Temple's inequality by Wick ordering in two dimensions

(a) A particle in two dimensions has H = −∇² + V with V = x⁴/5 + x²y²/10 + y⁴/5 − xy²/5 + y² (ħ²/2m = 1). E₀ is its lowest energy. Enclose E₀ from the mean and variance of H in a Gaussian.
(b) As in (a), with V = x⁴/5 + x²y² + y⁴/5 − xy²/5 + y².
(c) As in (a), with V = x⁴/5 + 2x²y² + y⁴/5 − xy²/5 + y².

Bounds are rounded outwards (lower ones down, upper ones up), and energy variances are rounded up. Gaps and percentages come from the rounded numbers as printed.

(a) The ground state is unchanged by every reversal of coordinates that keeps V; let E₁ be the next such level. With V₀ = 9x²/16 + y²,
  V − V₀ = (1/5)(x² − 45/32)² + (1/5)(y² − 1/4)² + (1/10)(xy − y)² − 2089/5120
V₀'s first such excited state is the one that grows as x times its Gaussian, at 3/4 + 1 + 3/2 = 13/4, so E₁ ≥ 13/4 − 2089/5120 > 14/5 = ρ. If E₁ ≥ ρ, then (H − E₀)(H − ρ) ≥ 0, so a state of mean energy η < ρ and variance σ² gives Temple's bounds η − σ²/(ρ − η) ≤ E₀ ≤ η.

If a Gaussian φ² gives x the variance α, the Wick powers :x²: = x² − α, :x³: = x³ − 3αx and :x⁴: = x⁴ − 6αx² + 3α² are orthogonal, with ⟨(:xⁿ:)²⟩ = n!αⁿ. Mixed powers are their products. In them, the constant term of Hφ/φ is η and the rest gives σ².

Take φ = e^(−x²/2 − y²/2), with variances (1/2, 1/2). Then
  Hφ/φ = x⁴/5 + x²y²/10 + y⁴/5 − xy²/5 − x² + 2
    = (1/5):x⁴: + (1/10):x²y²: + (1/5):y⁴: − (1/5):xy²: − (7/20):x²: + (13/20):y²: − (1/10):x: + 73/40
  σ² = (1/5)²(3/2) + (1/10)²(1/4) + (1/5)²(3/2) + (1/5)²(1/4) + (7/20)²(1/2) + (13/20)²(1/2) + (1/10)²(1/2) ≤ 0.41
with 52% of that from :y²:. So η = 73/40 and E₀ ≥ 73/40 − 0.41/(14/5 − 73/40) = 2191/1560 > 1.404.

Take φ = e^(−9x²/20 − 3y²/5), with variances (5/9, 5/12). Then
  Hφ/φ = x⁴/5 + x²y²/10 + y⁴/5 − xy²/5 − 81x²/100 − 11y²/25 + 21/10
    = (1/5):x⁴: + (1/10):x²y²: + (1/5):y⁴: − (1/5):xy²: − (61/600):x²: + (26/225):y²: − (1/12):x: + 427/240
  σ² = (1/5)²(5000/2187) + (1/10)²(625/2916) + (1/5)²(625/864) + (1/5)²(125/648) + (61/600)²(50/81) + (26/225)²(25/72) + (1/12)²(5/9) ≤ 0.146
with 63% of that from :x⁴:. So η = 427/240 and E₀ ≥ 427/240 − 0.146/(14/5 − 427/240) > 1.636.

So 1.636 ≤ E₀ ≤ 1.780, a gap of 8.2% of the zero-point energy. Numerically (uncertified) E₀ ≈ 1.7598. On the same scale the lower bounds 1.404 and 1.636 miss it by 20% and 7.0%, and the upper bounds 1.825 and 1.780 by 3.7% and 1.1%.

(b) With V₀ = x² + 16y²/9,
  V − V₀ = (1/5)(x² + 5y²/6 − 5/2)² + (11/180)(y² − 10/11)² + (2/3)(xy − 3y/20)² + 91y²/600 − 515/396
V₀'s first such excited state is the one that grows as x times its Gaussian, at 1 + 4/3 + 2 = 13/3, so E₁ ≥ 13/3 − 515/396 > 3 = ρ.

Take φ = e^(−x²/2 − y²), with variances (1/2, 1/4). Then
  Hφ/φ = x⁴/5 + x²y² + y⁴/5 − xy²/5 − x² − 3y² + 3
    = (1/5):x⁴: + :x²y²: + (1/5):y⁴: − (1/5):xy²: − (3/20):x²: − (11/5):y²: − (1/20):x: + 33/16
  σ² = (1/5)²(3/2) + (1/16) + (1/5)²(3/32) + (1/5)²(1/16) + (3/20)²(1/2) + (11/5)²(1/8) + (1/20)²(1/2) ≤ 0.747
with 81% of that from :y²:. So η = 33/16 and E₀ ≥ 33/16 − 0.747/(3 − 33/16) = 12657/10000 > 1.265.

Take φ = e^(−x²/2 − 3y²/4), with variances (1/2, 1/3). Then
  Hφ/φ = x⁴/5 + x²y² + y⁴/5 − xy²/5 − x² − 5y²/4 + 5/2
    = (1/5):x⁴: + :x²y²: + (1/5):y⁴: − (1/5):xy²: − (1/15):x²: − (7/20):y²: − (1/15):x: + 59/30
  σ² = (1/5)²(3/2) + (1/9) + (1/5)²(8/27) + (1/5)²(1/9) + (1/15)²(1/2) + (7/20)²(2/9) + (1/15)²(1/2) ≤ 0.22
with 51% of that from :x²y²:. So η = 59/30 and E₀ ≥ 59/30 − 0.22/(3 − 59/30) = 1631/930 > 1.753.

So 1.753 ≤ E₀ ≤ 1.967, a gap of 11% of the zero-point energy. Numerically (uncertified) E₀ ≈ 1.9426. On the same scale the lower bounds 1.265 and 1.753 miss it by 35% and 9.8%, and the upper bounds 2.063 and 1.967 by 6.2% and 1.3%.

(c) With V₀ = x² + 49y²/25,
  V − V₀ = (1/5)(x² + 5y²/6 − 5/2)² + (11/180)(y² − 12/11)² + (5/3)(xy − 3y/50)² + y²/1500 − 291/220
V₀'s first such excited state is the one that grows as x times its Gaussian, at 1 + 7/5 + 2 = 22/5, so E₁ ≥ 22/5 − 291/220 > 3 = ρ.

Take φ = e^(−x²/2 − y²), with variances (1/2, 1/4). Then
  Hφ/φ = x⁴/5 + 2x²y² + y⁴/5 − xy²/5 − x² − 3y² + 3
    = (1/5):x⁴: + 2:x²y²: + (1/5):y⁴: − (1/5):xy²: + (1/10):x²: − (17/10):y²: − (1/20):x: + 35/16
  σ² = (1/5)²(3/2) + 2²(1/16) + (1/5)²(3/32) + (1/5)²(1/16) + (1/10)²(1/2) + (17/10)²(1/8) + (1/20)²(1/2) ≤ 0.684
with 53% of that from :y²:. So η = 35/16 and E₀ ≥ 35/16 − 0.684/(3 − 35/16) = 34987/26000 > 1.34.

Take φ = e^(−7x²/12 − 3y²/4), with variances (3/7, 1/3). Then
  Hφ/φ = x⁴/5 + 2x²y² + y⁴/5 − xy²/5 − 49x²/36 − 5y²/4 + 8/3
    = (1/5):x⁴: + 2:x²y²: + (1/5):y⁴: − (1/5):xy²: − (227/1260):x²: + (1/140):y²: − (1/15):x: + 313/147
  σ² = (1/5)²(1944/2401) + 2²(4/49) + (1/5)²(8/27) + (1/5)²(2/21) + (227/1260)²(18/49) + (1/140)²(2/9) + (1/15)²(3/7) ≤ 0.389
with 84% of that from :x²y²:. So η = 313/147 and E₀ ≥ 313/147 − 0.389/(3 − 313/147) > 1.68.

So 1.68 ≤ E₀ ≤ 2.13, a gap of 21% of the zero-point energy. Numerically (uncertified) E₀ ≈ 2.096. On the same scale the lower bounds 1.34 and 1.68 miss it by 36% and 20%, and the upper bounds 2.19 and 2.13 by 4.5% and 1.6%.